The best order of 4 unequal line charges in a linear harmonic trap

4 classical particles move on the x axis: 2 of kind A (charge q = 1, trap energy 1.5x²), 1 of kind B (charge q = 2, trap energy x²) and 1 of kind C (charge q = 4, trap energy x²). A pair at distance r adds −qq′ ln r. Find the order in the ground state, and enclose its energy E₀.

Bounds, including the cost of other orders, are rounded outwards (lower ones down, upper ones up), and the closest rival's energy down and its slack up. Percentages come from the printed bounds.

Clusters first. Write each trap energy as kx²/2. The k total 10, so Lagrange's identity bounds the trap energy below by Σ_pairs kk′r²/20, and each pair can be minimized alone.
pair | number | energy | best r | minimum
AA | 1 | (9/20)r² − ln r | 1.054 | 0.4473
AB | 2 | (3/10)r² − 2 ln r | 1.826 | −0.2040
AC | 2 | (3/10)r² − 4 ln r | 2.582 | −1.7942
BC | 1 | (1/5)r² − 8 ln r | 4.472 | −7.9829
So E₀ ≥ −11.54. The sum of a triple's three such pair energies has the minimum (certified as below) AAB 0.295 (×1), AAC −2.886 (×1), BAC −9.980 (×2). Each pair lies in 2 triples, and dividing the total by 2 gives E₀ ≥ −11.28.

In a fixed order each pair energy is convex in x′ − x, so it lies above its tangent at trial positions, a constant force qq′/r. The particles then decouple. With G the net force on one from the others, minimizing kx²/2 − Gx gives E ≥ E_trial − Σ (kx − G)²/(2k) for that whole order. Take BAAC at −2, −0.5, 0.2, 2.5. For each later particle, a row gives the distance, the pair energy and the force on that particle.
B₁ | 1.5, −0.81093, 1.3333 | 2.2, −1.57691, 0.9091 | 4.5, −12.03262, 1.7778
A₂ | 0.7, 0.35667, 1.4286 | 3, −4.39445, 1.3333
A₃ | 2.3, −3.33164, 1.7391
particle | G | kx | slack
B₁ | −4.0202 | −4 | 0.00010
A₂ | −1.4286 | −1.5 | 0.00085
A₃ | 0.5986 | 0.6 | 3.3×10⁻⁷
C₄ | 4.8502 | 5 | 0.0056
The rows' pair energies sum to −14.42046 − 4.03778 − 3.33164, and the trap adds 10.68500. The minimum for BAAC is therefore in [−11.1115, −11.1048].

trial for BAAC | lower | upper | gap/(Σ_pairs qq′)
equal spacing 1.5 from −2.25, matched to the equilibrium | −12.8 | −9.6 | 15%
equilibrium rounded to 0.1 | −11.1115 | −11.1048 | 0.032%
equilibrium rounded to 0.01 | −11.10842 | −11.10827 | 0.00071%
equilibrium rounded to 0.001 | −11.1083669 | −11.1083645 | 1.1×10⁻⁵%
Here Σ_pairs qq′ = 21. Measured from the final upper bound, the cluster bounds leave 2.1% and 0.82%.

The closest rival, ABAC, taken at −1.5, −0.8, 0.3, 2.6, has the unbalanced forces 0.112, 0.286, −0.265, −0.132, so it can't go below its energy less its slack, −7.921 − 0.039 = −7.96. Certifying all 6 orders (up to reflection) at their equilibria, in interval arithmetic, took under 0.01 s.
rank | order | spacings | E, at least
1 | BAAC | 1.51, 0.69, 2.26 | −11.1083658
2 | ABAC | 0.71, 1.03, 2.30 | −7.94
3 | AABC | 0.64, 0.86, 2.49 | −7.27
4 | ACAB | 0.97, 1.39, 1.57 | −3.89
5 | AACB | 0.65, 1.29, 1.99 | −3.39
6 | ABCA | 0.65, 1.84, 0.93 | −0.16
The first equilibrium's energy is at most −11.1083657. So −11.1083658 ≤ E₀ ≤ −11.1083657, and the ground state is BAAC. Any inequivalent order costs at least 3.1 more, about 15% of Σ_pairs qq′.